A Delsarte–Yudin test of an eigenspace embedding of the Gewirtz graph with all antipodes as a ground state of 1/r on S¹⁹

N = 112 classical particles lie on the unit sphere in ℝ²⁰, and r is the chord between two. The energy E sums 1/r over all 6216 pairs, and E₀ is its minimum. The candidate is the vertices of the Gewirtz graph, which is distance-regular with intersection array {10, 9; 1, 2}, projected on the eigenspace −4 of its adjacency matrix and normalized, together with their negatives.

Bounds are rounded outwards (lower ones down, upper ones up). Unlike other decimals, differences from a bound (also as percentages) use its printed value, and shares of the slack are rounded so that they add up.

A vertex has 10, 45 others at graph distances 1, 2. The eigenvalue equation for the inner products t_i at distance i reads 10t₁ = −4, 1 + 9t₂ = −4t₁, so they are −2/5, 1/15. Their squares sum to 14/5 over all vertices, which confirms the dimension 56/(14/5) = 20. The negatives repeat each count with the opposite sign.

With t = x·y = 1 − r²/2, a pair has f(t) = 1/(2 − 2t)^(1/2). The zonal polynomials of S¹⁹ are P₁ = t, P₂ = (20t² − 1)/19, P₃ = (22t³ − 3t)/19, P₄ = (176t⁴ − 44t² + 1)/133, … Decimals are calculated from unrounded values, and then rounded.
t | partners n | f | P₂ | P₃ | P₄
−1 | 1 | 0.5 | 1 | −1 | 1
−2/5 | 10 | 0.5976143 | 11/95 | −26/2375 | −137/11875
−1/15 | 45 | 0.6846532 | −41/855 | 653/64125 | 5843/961875
1/15 | 45 | 0.7319251 | −41/855 | −653/64125 | 5843/961875
2/5 | 10 | 0.9128709 | 11/95 | 26/2375 | −137/11875
So E/N = ½ Σ n f = 39.67544. The candidate's structure factors S_k = 1 + Σ n P_k are S₁ = 0, S₂ = 0, S₃ = 0, S₄ = 49504/21375, so it's a 3-design. Any configuration's S_k are sums of squares, and for h = Σ c_k P_k,
2E/N = 112c₀ − h(1) + Σ n (f − h) + Σ_(k≥1) c_k S_k.
A bound needs h ≤ f and c₁, c₂, … ≥ 0.

In an ideal 3-design, the 111 partners would have Σt = −1, Σt² = 23/5, Σt³ = −1. Gauss quadrature puts them at the roots of 455t² + 95t − 18, that is at −0.329, 0.1202, with weights 31.93, 79.07. Let h touch f nearby. The divided differences of f at −1/3, −1/3, 1/7, 1/7 are
order 0: 0.6123724, 0.6123724, 0.7637626, 0.7637626
order 1: 0.2296397, 0.3179194, 0.4455282
order 2: 0.1853874, 0.2679785
order 3: 0.1734413
Newton's products expand as
t + 1/3 = 1/3 + P₁
(t + 1/3)² = 29/180 + (2/3) P₁ + (19/20) P₂
(t + 1/3)²(t − 1/7) = 13/1260 + (211/1386) P₁ + (209/420) P₂ + (19/22) P₃
So h = 0.7205764 + 0.3796354 P₁ + 0.2624257 P₂ + 0.1497902 P₃. The slack f − h = (t + 1/3)²(t − 1/7)² f⁽⁴⁾(ξ)/24 is nonnegative, like every derivative of f. Hence E₀/N ≥ (112c₀ − h(1))/2 ≈ (112 × 0.7205764 − 1.512428)/2, and
39.5960 ≤ E₀/N ≤ 39.6755.

These bounds differ by 0.0795, which is 20% of the 0.395 saved over random positions. Of the slack, 29.3% comes from t = −1, 0.9% from t = −2/5, 12.6% from t = −1/15, 4.2% from t = 1/15 and 53.0% from t = 2/5. The candidate is not a ground state: numerical descent reaches a verified E/N ≤ 39.6058, which is below the candidate's E/N by 0.0696, or 88% of the gap. So 39.5960 ≤ E₀/N ≤ 39.6058.

Lower degrees give 39.06 (degree 1, contacts at −0.009) and 39.41 (degree 2, contacts at −1, 0.033).